A characteristic polynomial for the Bose–Hubbard model on the complete graph of five sites

The bonds ⟨ij⟩ are 1–2, 1–3, 1–4, 1–5, 2–3, 2–4, 2–5, 3–4, 3–5, 4–5. N bosons have H = −Σ t(bᵢ†bⱼ + bⱼ†bᵢ) + Σ U nᵢ(nᵢ − 1)/2. Enclose the lowest eigenvalue E₀ for
  (a) N = 3; t = 1; U = 1
  (b) N = 3; t = 1; U = 3
  (c) N = 3; t = 1; U = 6
  (d) N = 3; t = 3; U = 20

Bounds are rounded outwards (lower ones down, upper ones up). Percentages come from the rounded numbers as printed.

(a) Use the symmetric wavefunction ψ of the N positions, labelled by the sites' occupations. A hop from a site with n bosons then carries a factor n. No off-diagonal element is positive, so by Perron–Frobenius some ground state is nonnegative and has every symmetry. Up to the site permutations (1 2 3 4 5) and (1 2), the amplitudes (with their weights) are ψ₁ on 30000 (5), ψ₂ on 21000 (60), ψ₃ on 11100 (60). The weight w counts the configurations that share an amplitude, times N!/Π nᵢ!. H is symmetric for the squared norm Σ wψ², and ⟨H⟩ = Σ wψ(Hψ)/Σ wψ². On the amplitudes, H acts as
  (Hψ)₁ = 3ψ₁ − 12ψ₂
  (Hψ)₂ = −ψ₁ − 4ψ₂ − 6ψ₃
  (Hψ)₃ = −6ψ₂ − 6ψ₃
The sums of the principal minors, size by size, are 3 − 4 − 6 = −7; −24 − 18 − 12 = −54; 36. So q(x) = det(x − H) = x³ + 7x² − 54x − 36.

Expand about a whole number just below the spectrum: q(−12 + u) = u³ − 29u² + 210u − 108. The roots u are real because H is Hermitian, and positive because the signs alternate. With cₖ the coefficient of uᵏ, Σ 1/u = −c₁/c₀ and Σ 1/u² = (c₁² − 2c₀c₂)/c₀², and each sum exceeds the term of the lowest root. Σ 1/u = 35/18 gives E₀ ≥ −11.4858 (Newton's step), and Σ 1/u² = (210² − 2·108·29)/108² gives E₀ ≥ −12 + 108/√37836 ≥ −11.4448. The quotient of the sums is a weighted mean of the roots, so E₀ ≤ −12 + 210·108/37836 ≤ −11.4005. The trial state ψ = (5, 6, 7) has Hψ = (−57, −71, −78) and ⟨H⟩ = (−1425 − 25560 − 32760)/(125 + 2160 + 2940) ≤ −11.4344.

Hence −11.4448 ≤ E₀ ≤ −11.4344, a gap of 0.091% of the trial energy's depth below the best unsymmetrized configuration (at 0). Numerically (uncertified) E₀ ≈ −11.4438, so the upper bound has 90% of the slack.

(b) Now
  (Hψ)₁ = 9ψ₁ − 12ψ₂
  (Hψ)₂ = −ψ₁ − 2ψ₂ − 6ψ₃
  (Hψ)₃ = −6ψ₂ − 6ψ₃
The minors add to 9 − 2 − 6 = 1; −30 − 54 − 24 = −108; −144. So q(x) = x³ − x² − 108x + 144.

Now q(−11 + u) = u³ − 34u² + 277u − 120. Σ 1/u = 277/120 gives E₀ ≥ −10.5668, and Σ 1/u² = (277² − 2·120·34)/120² gives E₀ ≥ −11 + 120/√68569 ≥ −10.5418. Their quotient gives E₀ ≤ −11 + 277·120/68569 ≤ −10.5152. The trial state ψ = (2, 3, 4) has Hψ = (−18, −32, −42) and ⟨H⟩ = (−180 − 5760 − 10080)/(20 + 540 + 960) = −801/76 ≤ −10.5394.

Hence −10.5418 ≤ E₀ ≤ −10.5394, a gap of 0.023% of the trial energy's depth below the best unsymmetrized configuration (at 0). Numerically E₀ ≈ −10.54131, so the upper bound has 80% of the slack.

(c) Now
  (Hψ)₁ = 18ψ₁ − 12ψ₂
  (Hψ)₂ = −ψ₁ + ψ₂ − 6ψ₃
  (Hψ)₃ = −6ψ₂ − 6ψ₃
The minors add to 18 + 1 − 6 = 13; 6 − 108 − 42 = −144; −684. So q(x) = x³ − 13x² − 144x + 684.

Now q(−10 + u) = u³ − 43u² + 416u − 176. Σ 1/u = 26/11 gives E₀ ≥ −9.5770, and Σ 1/u² = (416² − 2·176·43)/176² gives E₀ ≥ −10 + 176/√157920 ≥ −9.5572. Their quotient gives E₀ ≤ −10 + 416·176/157920 ≤ −9.5363. The trial state ψ = (1, 3, 5) has Hψ = (−18, −28, −48) and ⟨H⟩ = (−90 − 5040 − 14400)/(5 + 540 + 1500) = −3906/409 ≤ −9.5501.

Hence −9.5572 ≤ E₀ ≤ −9.5501, a gap of 0.074% of the trial energy's depth below the best unsymmetrized configuration (at 0). Numerically E₀ ≈ −9.55683, so the upper bound has 95% of the slack.

(d) Now
  (Hψ)₁ = 60ψ₁ − 36ψ₂
  (Hψ)₂ = −3ψ₁ + 5ψ₂ − 18ψ₃
  (Hψ)₃ = −18ψ₂ − 18ψ₃
The minors add to 60 + 5 − 18 = 47; 192 − 1080 − 414 = −1302; −22896. So q(x) = x³ − 47x² − 1302x + 22896.

Now q(−29 + u) = u³ − 134u² + 3947u − 3262. Σ 1/u = 3947/3262 gives E₀ ≥ −28.1736, and Σ 1/u² = (3947² − 2·3262·134)/3262² gives E₀ ≥ −29 + 3262/√14704593 ≥ −28.1494. Their quotient gives E₀ ≤ −29 + 3947·3262/14704593 ≤ −28.1244. The trial state ψ = (2, 4, 7) has Hψ = (−24, −112, −198) and ⟨H⟩ = (−240 − 26880 − 83160)/(20 + 960 + 2940) = −2757/98 ≤ −28.1326.

Hence −28.1494 ≤ E₀ ≤ −28.1326, a gap of 0.060% of the trial energy's depth below the best unsymmetrized configuration (at 0). Numerically E₀ ≈ −28.1491, so the upper bound has 98% of the slack.